An electron and a repulsive charge in a disc with a magnetic field and a flux line: Temple and Lehmann bounds

In effective atomic units, H = ½(−i∇ + A)² + 1/r acts in the 2D continuum region r < 2, with ψ = 0 at r = 2. The vector potential A_φ = r + 0.5/r describes a uniform field B = 2 and a line of 0.5 flux quanta at the centre. States go as e^(imφ). The wave function is regular at r = 0. Enclose E, the lowest level with m = −1. Levels are counted within that sector.

Bounds, including intermediate ones, are rounded outwards (lower ones down, upper ones up). Gaps and percentages come from the printed numbers.

If E < ρ ≤ E₂, the second level, then (H − E)(H − ρ) ≥ 0. That gives Temple's E ≥ ⟨H⟩ − variance/(ρ − ⟨H⟩) whenever ⟨H⟩ < ρ. Here ½(m/r + A_φ)² = 0.125/r² − 0.5 + ½r², so the kinetic energy has angular momentum 1/2. Since 1/r − 0.5 + ½r² ≥ 1, and the second level without it is at least 4.934, E₂ ≥ 5.934. Rounding down, take ρ = 5.9.

Put r = 2x and write the radial function as r^(1/2) f(x). On 0 < x < 1,
  Hf = [−x f″ − 2f′ + (4 − 4x + 16x³)f]/(8x).
The measure is x² dx, and f needs f(1) = 0. The first three basis functions are
  f₁ = 1 − x,  Hf₁ = (3/4)/x − 1 + ½x + 2x² − 2x³
  f₂ = x − x²,  Hf₂ = −(1/4)/x + 5/4 − x + ½x² + 2x³ − 2x⁴
  f₃ = x² − x³,  Hf₃ = −3/4 + 2x − x² + ½x³ + 2x⁴ − 2x⁵
i, j | ⟨fᵢ, fⱼ⟩ | ⟨fᵢ, Hfⱼ⟩ | ⟨Hfᵢ, Hfⱼ⟩
1, 1 | 1/30 | 3/35 | 1391/5040
1, 2 | 1/60 | 23/560 | 1003/10080
2, 2 | 1/105 | 71/2520 | 59/495
1, 3 | 1/105 | 121/5040 | 853/11088
2, 3 | 1/168 | 5/252 | 657/6160
3, 3 | 1/252 | 97/6160 | 11647/102960

Alone, f₁ has ⟨H⟩ = 18/7 ≈ 2.571 and variance 1.668. Subtracting 1.668/3.329 ≈ 0.501 gives E ≥ 2.070.
The 2×2 secular equation 336ε² − 3272ε + 6165 = 0 has roots 2.5541 and 7.1841 (rounded up), so E ≤ 2.5541. Lehmann's vector, which maximizes the Temple bound, is near
  f = f₁ + f₂ = 1 − x²,
  Hf = (1/2)/x + 1/4 − ½x + (5/2)x² − 2x⁴,
with ⟨H⟩ = 247/96 ≈ 2.5729 and variance 1.179. Subtracting 1.179/3.327 ≈ 0.3544 gives E ≥ 2.218.
The 3×3 secular equation 3168ε³ − 79008ε² + 522648ε − 860293 = 0 has roots 2.4892, 7.1132 and 15.338 (rounded up), so E ≤ 2.4892. Lehmann's vector is near
  f = 3f₁ + 10f₂ − 8f₃ = 3 + 7x − 18x² + 8x³,
  Hf = −(1/4)/x + 31/2 − (49/2)x + 19x² + 10x³ − 36x⁴ + 16x⁵,
with ⟨H⟩ = 37893/15202 ≈ 2.4926 and variance 0.03715. Subtracting 0.03715/3.407 ≈ 0.0109 gives E ≥ 2.4817.

More polynomials close the gap, which is given relative to Δ = E₂ − E ≈ 4.09:
functions | Ritz upper | Temple with Ritz's vector | Lehmann lower | gap/Δ | seconds
1 | 2.58 | 2.07 | 2.07 | 0.12 | 0.002
2 | 2.56 | 2.17 | 2.21 | 0.086 | 0.002
3 | 2.4892 | 2.4732 | 2.4823 | 0.0017 | 0.003
4 | 2.4891 | 2.4735 | 2.4823 | 0.0017 | 0.005
6 | 2.488366 | 2.488261 | 2.488323 | 1.1e-5 | 0.008
8 | 2.488363882 | 2.488363614 | 2.488363788 | 2.3e-8 | 0.01

The lower bound that each floor gives, with three functions (the last is min Hψ/ψ for a polynomial with one node):
floor | ρ | Lehmann
potential's minimum | 5.934 | 2.48240
local energy | 6.57 | 2.48387
At ρ = 5.9, raising the lower bound from 2.4823 to 2.488363788 closes 88% of the 3-function gap.

The sector's lowest level of H + g/r is concave in g, with slope ⟨1/r⟩. Local-energy bounds put it above 2.6014 at g = 0.1, above 2.3738 at g = −0.1 and below 2.4884 at g = 0. The two chords give 1.130 ≤ ⟨1/r⟩ ≤ 1.146.